Bound states of a waveguide link with two leads

· · · ← A ·
· · · · B C
D E F G H ·
· · I · J →
K L M · · ·
· · N · · ·

The lettered columns are 3, 4, 4, 3, 4 and 4 wide, and the rows, from the top, 3, 4, 3, 5, 3 and 4 high. Each arrow continues its row or column to infinity. With hard walls, bound the eigenvalues λₙ of −∇² below the continuum.

Bounds are rounded outwards (lower ones down, upper ones up).

The leads are 3 and 5 wide, so the continuum's edge is π²/25 = 0.3947842. Cutting off the leads and separating these pieces, with Neumann conditions on all sides that aren't entirely wall, can only lower any level that lies below the edge:

piece | size | hard on | levels/π²
ABHJ | 4×15 | bottom, top | 0 + (1/15)² = 1/225; 0 + (2/15)² = 4/225; too high: 0 + (1/5)² = 1/25
C | 4×4 | right, bottom, top | too high: (1/8)² + (1/4)² = 5/64
DEF | 11×3 | left, top | (1/22)² + (1/6)² = 65/2178; too high: (3/22)² + (1/6)² = 101/2178
G | 3×3 | bottom, top | too high: 0 + (1/3)² = 1/9
I | 4×5 | left, right | too high: (1/4)² + 0 = 1/16
KL | 7×3 | left, bottom, top | too high: (1/14)² + (1/3)² = 205/1764
MN | 4×7 | right, bottom | (1/8)² + (1/14)² = 65/3136; too high: (1/8)² + (3/14)² = 193/3136

With four values below 1/25, at most four levels lie there. Hard walls around ABHJ give 241/3600, too high to show binding.

Hersch's method gives each shared border its own number p, and adds p∫ψ² over that border to the energy on one side and −p∫ψ² on the other, which changes nothing in total. Each rectangle then separates into intervals with these Robin coefficients at their ends (∞ at walls, 0 at leads), and the lettered part's energy is at least the lowest rectangle's level. The table gives each interval's two coefficients and its ground state, with rounded constants and coordinates measured within the rectangle, and adds up the exact levels, each rounded down.

cell | x ends: ground state | y ends: ground state | level ≥
A | (0, ∞): cos(πx/8) | (−0.14, ∞): sin(0.415(3−y)) | 0.154 + 0.172 = 0.326
B | (∞, 0.55): sin(0.582x) | (−0.12, 0.14): sinh(0.107(4−y) + 1.0) | 0.338 − 0.012 = 0.326
C | (−0.55, ∞): sinh(0.535(4−x)) | (∞, ∞): sin(πy/4) | −0.287 + 0.616 = 0.329
D | (∞, −0.88): sinh(0.871x) | (∞, ∞): sin(πy/3) | −0.758 + 1.096 = 0.338
E | (0.88, −0.87): sinh(0.870x + 2.6) | (∞, ∞): sin(πy/3) | −0.757 + 1.096 = 0.339
F | (0.87, −0.46): sinh(0.452x + 0.58) | (0.53, ∞): sin(0.732(3−y)) | −0.205 + 0.536 = 0.331
G | (0.46, −0.87): cosh(0.873x + 0.59) | (∞, ∞): sin(πy/3) | −0.762 + 1.096 = 0.334
H | (0.87, ∞): sin(0.629(4−x)) | (−0.22, 0.12): cosh(0.257(3−y) + 0.51) | 0.395 − 0.067 = 0.328
I | (∞, ∞): sin(πx/4) | (0.3, −0.53): cosh(0.531y + 0.64) | 0.616 − 0.283 = 0.333
J | (∞, 0): sin(πx/8) | (∞, 0.22): sin(0.412y) | 0.154 + 0.169 = 0.323
K | (∞, −0.88): sinh(0.871x) | (∞, ∞): sin(πy/3) | −0.758 + 1.096 = 0.338
L | (0.88, −0.87): sinh(0.870x + 2.6) | (∞, ∞): sin(πy/3) | −0.757 + 1.096 = 0.339
M | (0.87, ∞): sin(0.629(4−x)) | (0.55, −0.3): sinh(0.257y + 0.51) | 0.395 − 0.066 = 0.329
N | (∞, ∞): sin(πx/4) | (∞, −0.55): sinh(0.535y) | 0.616 − 0.287 = 0.329

The lowest is 0.323, which is below the edge and decides nothing.

Cut each lead off. A hard wall at the cut raises the levels. A Robin wall with the coefficient κ = √(t − ε), where t is that lead's threshold, can only lower any level that lies below the energy ε. With ε at the edge, finite elements (Lehmann–Goerisch from below, Ritz from above) bracket the count:

lead kept, in widths | Robin levels ≥ | hard levels ≤ | count | time
0 | 0.3990 | 0.4871 | 0 | 0.6 s
1/2 | 0.4029 | 0.4612 | 0 | 0.4 s
3/2 | 0.3988 | 0.4237 | 0 | 0.4 s

So no level lies below the edge.